Heat-bath dynamics of the paths of a 4-state Markov chain

A doubly infinite sequence of the letters a, b, c, d is a stationary Markov chain, whose transition matrix is [[2,1,0,1], [2,0,1,1], [2,1,0,1], [1,1,2,0]]/4. At rate 1 each site is redrawn given all the others. Bound the generator's gap Δ in equilibrium.

All bounds are rounded outwards (lower ones down, upper ones up). The percentage width comes from the printed bounds, as does the percentage after “at least”, which is rounded down.

Minus the generator is H = Σhᵢ, with projectors hᵢ = 1 − (conditional average over site i). In each context, with a dot for that site, the odds of a:b:c:d are
4:2:0:1 in a·a c·a
2:0:0:1 in a·b c·b
0:1:0:2 in a·c c·c
2:1:0:0 in a·d c·d
4:0:2:1 in b·a
2:0:1:1 in b·b
2:0:1:0 in b·d
1:1:2:0 in d·a d·d
1:0:2:0 in d·b
Elsewhere its value is forced.
The moves connect all fillings of 2 or more sites, so only constants are invariant.

Path coupling gives Δ ≥ κ if a one-site difference between two copies always heals faster, by κ, than it spreads. The same update rule extends to forbidden configurations, so the copies may pass through those. The difference heals at rate 1, and spreads at the total variation by which it shifts a neighbour's law. When the site beyond is a, b, c, d, that is:
difference | left | right | worst total
a/b | 2/7, 3/28, 2/7, 1/4 | 2/7, 1/4, 1/3, 1/3 | 13/21
a/c | 4/7, 6/7, 4/7, 3/4 | 0, 0, 0, 0 | 6/7
a/d | 1/7, 1/7, 1/7, 0 | 1/2, 2/3, 2/3, 1/2 | 17/21
b/c | 2/3, 3/4, 2/3, 1 | 2/7, 1/4, 1/3, 1/3 | 4/3
b/d | 1/3, 1/4, 1/3, 1/4 | 13/28, 5/12, 1, 5/12 | 4/3
c/d | 2/3, 1, 2/3, 3/4 | 1/2, 2/3, 2/3, 1/2 | 5/3
So κ = 1 − 5/3 = −2/3, which fails.

On 2 free sites (in parentheses) between fixed ones, the slowest blocks of H are
b(aa,ab,ad,ca,cb,cd,da,db,dc)a: [[72,−24,−12,−24,0,0,−12,0,0], [−48,102,−12,0,−21,0,0,−21,0], [−48,−24,100,0,0,−28,0,0,0], [−48,0,0,96,−24,−12,−12,0,0], [0,−42,0,−48,123,−12,0,−21,0], [0,0,−56,−48,−24,128,0,0,0], [−48,0,0,−24,0,0,135,−21,−42], [0,−42,0,0,−21,0,−21,126,−42], [0,0,0,0,0,0,−21,−21,42]]/84, characteristic polynomial x(x − 1)³(x − 2)³(784x² − 1568x + 435), eigenvalues 0, (28 − √349)/28, 1 (×3), (28 + √349)/28, 2 (×3)
b(aa,ad,ca,cd,da,dc)b: [[16,−7,−6,0,−3,0], [−14,21,0,−7,0,0], [−12,0,22,−7,−3,0], [0,−14,−14,28,0,0], [−12,0,−6,0,32,−14], [0,0,0,0,−7,7]]/21, characteristic polynomial x(x − 1)²(x − 2)(21x² − 42x + 8), eigenvalues 0, (21 − √273)/21, 1 (×2), (21 + √273)/21, 2

A short certificate, checked exactly, is M = 0.45{h₁,h₂} + 0.55{h₂,h₃} + {h₁,h₃} + ΣᵢΣ_P aᵢ(P) Pᵢ ≥ 0, where h = ΣP, with one projector P for each context:
context | a₁, a₂, a₃ | 1 − Σa
a·a | 0.24, 0.55, 0.04 | 0.17
a·b | 0.3, 0.44, 0.09 | 0.17
a·c | 0.07, 0.58, 0.18 | 0.17
a·d | 0, 0.7, 0.13 | 0.17
b·a | 0.23, 0.32, 0.28 | 0.17
b·b | 0.27, 0.35, 0.21 | 0.17
b·d | −0.29, 0.6, 0.52 | 0.17
c·a | 0.21, 0.52, 0.1 | 0.17
c·b | 0.31, 0.5, 0.02 | 0.17
c·c | 0.15, 0.55, 0.13 | 0.17
c·d | 0, 0.8, 0.03 | 0.17
d·a | 0.14, 0.39, 0.3 | 0.17
d·b | −0.27, 0.55, 0.55 | 0.17
d·d | 0.22, 0.41, 0.2 | 0.17
The anticommutators have total weight 1 at each distance up to 2, as in H², and farther terms commute and have products ≥ 0. So the translates of M add up to at most H² − 0.17H, and Δ ≥ 0.17.

The transfer matrix on a, b, c, d is [[2,1,0,1], [2,0,1,1], [2,1,0,1], [1,1,2,0]]/4. From (4x + 1)²x(x − 1) = 0 its top eigenvalue is 1, with left vector (9, 4, 3, 4) and right (1, 1, 1, 1). So P(aa) = 9/40, P(ab) = 9/80, P(ad) = 9/80, P(ba) = 1/10, P(bc) = 1/20, P(bd) = 1/20, P(ca) = 3/40, P(cb) = 3/80, P(cd) = 3/80, P(da) = 1/20, P(db) = 1/20, P(dc) = 1/10.

Upper bounds. A test function Σₓe^(ikx)uₓ gives Δ ≤ f/S, its Dirichlet form over its variance, per site. Below, [w] is 1 where the string w occurs and 0 elsewhere. For u = [c] − [d] at k = π, f sums probability × rate × |change|² over one direction of each move that contributes: (d→a)a 1/20 × 4/7 × 1; a(d→a)b 9/320 × 2/3 × 1; a(d→b)a 9/320 × 2/7 × 1; a(d→b)c 9/160 × 1/3 × 1; b(c→a)a 1/40 × 4/7 × 1; b(c→a)b 1/80 × 1/2 × 1; b(c→a)d 1/80 × 2/3 × 1; b(d→a)b 1/80 × 1/2 × 1; b(d→c)a 1/80 × 2/7 × 4; b(d→c)b 1/80 × 1/4 × 4; c(d→a)b 3/320 × 2/3 × 1; c(d→b)a 3/320 × 2/7 × 1; c(d→b)c 3/160 × 1/3 × 1; d(c→a)a 1/20 × 1/4 × 1; d(c→a)b 1/40 × 1/3 × 1; d(c→a)d 1/40 × 1/4 × 1; d(c→b)a 1/20 × 1/4 × 1; d(c→b)d 1/40 × 1/4 × 1. S is the Fourier sum of the covariances at all distances. The best few distinct bounds from each length of string, with k the best multiple of π/2 or π/3 for each u:
u | mean | covariance at distance 0, 1, … | k | S | f | Δ ≤
[c] | 3/20 | 51/400, −9/400, 9/1600 | π | 3/16 | 547/6720 | 0.435
[d] | 1/5 | 4/25, −1/25, 1/100 | π | 4/15 | 229/2240 | 0.384
[b] − [c] | 1/20 | 139/400, −9/100, 9/400 | π | 47/80 | 421/1680 | 421/987
[c] − [d] | −1/20 | 139/400, −7/50, 7/200 | π | 173/240 | 331/1680 | 0.274
[ca] | 3/40 | 111/1600, −9/1600, −9/1600 | 2π/3 | 87/1040 | 1/14 | 520/609
[dc] | 1/10 | 9/100, −1/100, 1/400 | π | 7/60 | 17/240 | 17/28
Optimizing u on 2, 3, 4, 5 sites (8, 24, 72, 216 parameters, 0.2 s) gives Δ ≤ 0.2630, 0.25559, 0.25523, 0.25521 at k = π.

Lower bounds. Let εₘ be the least nonzero level of m consecutive terms with the worst fixed boundary. Terms more than 1 apart commute, so their products are ≥ 0, and ‖h‖ ≤ 1. Squaring the block and adding its translates, as Knabe did, then gives Δ ≥ (mεₘ − 1)/(m − 1). Gosset and Mozgunov's weights j(m + 1 − j) on the terms give (35/32)(ε₅ − 1/7) at m = 5. More flexibly, a semidefinite program makes Σᵢⱼhᵢhⱼ/(m − |i − j|) − γΣhᵢ/m + Y⊗1 − 1⊗Y ≥ 0 on the block, where Y acts on the excited states of m − 1 terms, within each class of strings that they connect. Over all translates Y cancels and only distant products are missing, so H² ≥ γH and Δ ≥ γ.
m | largest matrix | εₘ ≥ | that boundary | Knabe | Gosset–Mozgunov | unknowns in Y | γ | seconds
2 | 9 | 0.2132 | b…b | none | none | 26 | 0.144 | 0.08
3 | 27 | 0.2735 | b…d | none | none | 332 | 0.2505 | 0.2
4 | 81 | 0.2574 | b…b | 0.00986 | 0.0683 | 3302 | 0.25496 | 9
5 | 243 | 0.2637 | b…b | 0.0796 | 0.132 | – | not run | 0.3

What mattered at m = 3. Each version of that inequality is limited by a worst block state (uncertified), whose products at distance 0, 1, … add up to about the best γ, in units of its energy. With Y = 0 it has 41, 51, 8% of its energy on successive terms, whereas Y forces equal shares.
version | % of its energy in the leading contexts | products by distance | γ
Y = 0 | d·a: 29, b·a: 26, b·b: 14, d·b: 11, the rest: 20 | 1.000, −1.094, 0.018 | none
no products beyond distance 1 | b·a: 18, d·a: 17, a·a: 16, a·b: 10, the rest: 39 | 1.000, −0.808 | 0.191
full | b·a: 19, d·a: 18, a·a: 14, b·b: 11, the rest: 38 | 1.000, −0.775, 0.025 | 0.2505

So 0.25496 ≤ Δ ≤ 0.25521, a width of 0.098% of the upper bound. The level ε₅ exceeds Δ by at least 3.3%.